Free energy of the repulsive lattice gas on the dual bow-tie lattice with two types of bond

The infinite dual bow-tie lattice has sites A, B and C in each cell (x,y). With a bare letter meaning cell 0, the bonds of type 1 are the translates of A–B, A–B(1,0), B–C and B–C(−1,0); those of type 2 are the translates of A–C(0,−1). Each site holds n = 0 or 1 particles. The Boltzmann weight has a factor (2/5)^(nᵢnⱼ) for each bond of type 1, (1/2)^(nᵢnⱼ) for each bond of type 2 and 5^nᵢ for each site. Z sums these weights on a box of N sites with free boundaries. Bound p = lim (ln Z)/N, which is −βf per site.

Bounds are rounded outwards (lower ones down, upper ones up). Gaps and percentages come from the printed numbers.

Give the states 0, 1 independent probabilities (3/8, 5/8) on A and C; (2/3, 1/3) on B. By Gibbs–Bogoliubov, p is at least any state's entropy plus its mean log weight, here 0.6532 + (5/18) ln(2/5) + (25/192) ln(1/2) + (19/36) ln 5, so p ≥ 1.1578.

Order the sites by y, then x, then letter, and write the weight as a product of one factor W per site, which depends on that site and on a few earlier ones, its shield. Summing over the last site turns its W into a number R(shield), and so on backwards, so each site multiplies Z by between min R and max R. Moving a positive factor from some sites in one W to their translates in another leaves p unchanged, and can make R more even. Each site is numbered 0, and its shield 1, 2, … is the first k of its list, but always includes those before the semicolon, with which it interacts.
A: C(0,−1); C(−1,0), A(−1,0), C(1,−1), C(2,−1), C(3,−1), C(−2,0), C(4,−1), C(−3,0), C(5,−1)
B: A, C(−1,0), A(−1,0); C(1,−1), C(2,−1), C(−2,0), C(3,−1), C(−3,0), C(4,−1), C(−4,0)
C: B; A, C(1,−1), C(−1,0), C(2,−1), C(−2,0), C(3,−1), C(−3,0), C(4,−1), C(−4,0)

With nothing moved, only the sites that interact with site 0 matter.
A: W = (1/2)^(n₀n₁) · 5^n₀, so R(0) = 1 + 5 = 6, R(1) = 1 + 5/2 = 7/2.
B: W = (2/5)^(n₀n₁ + n₀n₂ + n₀n₃) · 5^n₀, so R(000) = 1 + 5 = 6, R(001) = R(010) = R(100) = 1 + 2 = 3, R(011) = R(101) = R(110) = 1 + 4/5 = 9/5, R(111) = 1 + 8/25 = 33/25.
C: W = (2/5)^(n₀n₁) · 5^n₀, so R(0) = 1 + 5 = 6, R(1) = 1 + 2 = 3.
Hence 7/2 × 33/25 × 3 ≤ e^(3p) ≤ 6 × 6 × 6, and 0.876 ≤ p ≤ 1.792.

At k = 1, move factors from 1 of A to 0 of C; 1 of B to 0 of A; 3 of B to 0 of A; 2 of B to 0 of C and 1 of C to 0 of B.
A: W = (1/2)^(n₀n₁) · 5^n₀ · (23/15)^n₁ · (37/55)^(2n₀), so R(0) = 1 + 2.263 = 3.263, R(1) = 1.533 + 1.735 = 3.268.
B: W = (2/5)^(n₀n₁ + n₀n₂ + n₀n₃) · 5^n₀ · (55/37)^(n₁ + n₂ + n₃) · (10/17)^n₀, so R(000) = 1 + 2.941 = 3.941, R(001) = R(010) = R(100) = 1.486 + 1.749 = 3.235, R(011) = R(101) = R(110) = 2.2096 + 1.0398 ≈ 3.249, R(111) = 3.285 + 0.618 = 3.903.
C: W = (2/5)^(n₀n₁) · 5^n₀ · (15/23)^n₀ · (37/55)^n₀ · (17/10)^n₁, so R(0) = 1 + 555/253 = 808/253, R(1) = 17/10 + 1887/1265 = 1615/506.
Hence, rounding outwards, 3.262 × 3.235 × 1615/506 ≤ e^(3p) ≤ 3.269 × 3.942 × 808/253, and 1.172 ≤ p ≤ 1.240.

Next, arbitrary moved factors are optimized for each side separately, the lower one by a local search. The upper bound is then the Markov entropy decomposition, which replaces the entropy per site by that of a site given its shield. Gaps are relative to Δ = p − 1.1347, the gain over uniformly random states, which is 0.0585 at the midpoint of the best bounds.
k | shield states | p ≥ | p ≤ | gap/Δ | time
1 | 12 | 1.174 | 1.237 | 108% | 0.2 s
2 | 16 | 1.181 | 1.211 | 51% | 0.1 s
3 | 24 | 1.1904 | 1.1952 | 8.2% | 0.2 s
4 | 48 | 1.19296 | 1.19351 | 0.94% | 0.2 s
6 | 192 | 1.193194 | 1.193238 | 0.075% | 0.3 s
8 | 768 | 1.1932162 | 1.1932205 | 0.0074% | 2 s
10 | 3,072 | 1.19321840 | 1.19321880 | 0.00068% | 41 s

Adding C(1,−1) for A, C(1,−1) for B and C(−1,0) for C at k = 4 divides the gap by 8.7, while adding C(−1,0) for A and A for C at k = 2 removes 52% of it. The Bethe approximation, 1.19247, lies 1.3% of Δ below the best lower bound. At k = 6, the upper bound is 1.792 with nothing moved, 1.2368 with one-site factors, 1.193975 with pairs, 1.193244 with triples and 1.193238 with four-site factors, as with all factors.

The local distribution that attains the k = 10 upper bound has, uncertified, ⟨nᵢnⱼ⟩ = 0.173 on type 1, ⟨nᵢnⱼ⟩ = 0.336 on type 2 and ⟨nᵢ⟩ = 0.531, against 0.208, 0.391 and 0.528 in the product state. With the weight 5^(nᵢ) changed to w^(nᵢ), the bounds on p are these.
w | product state ≥ | k = 6 ≥ | k = 6 ≤
2 | 0.728 | 0.762001 | 0.762036
3 | 0.903 | 0.939010 | 0.939057
4 | 1.042 | 1.077930 | 1.077978
5 | 1.157 | 1.193194 | 1.193238
6 | 1.257 | 1.292167 | 1.292206
8 | 1.424 | 1.456950 | 1.456981
15 | 1.825 | 1.852591 | 1.852603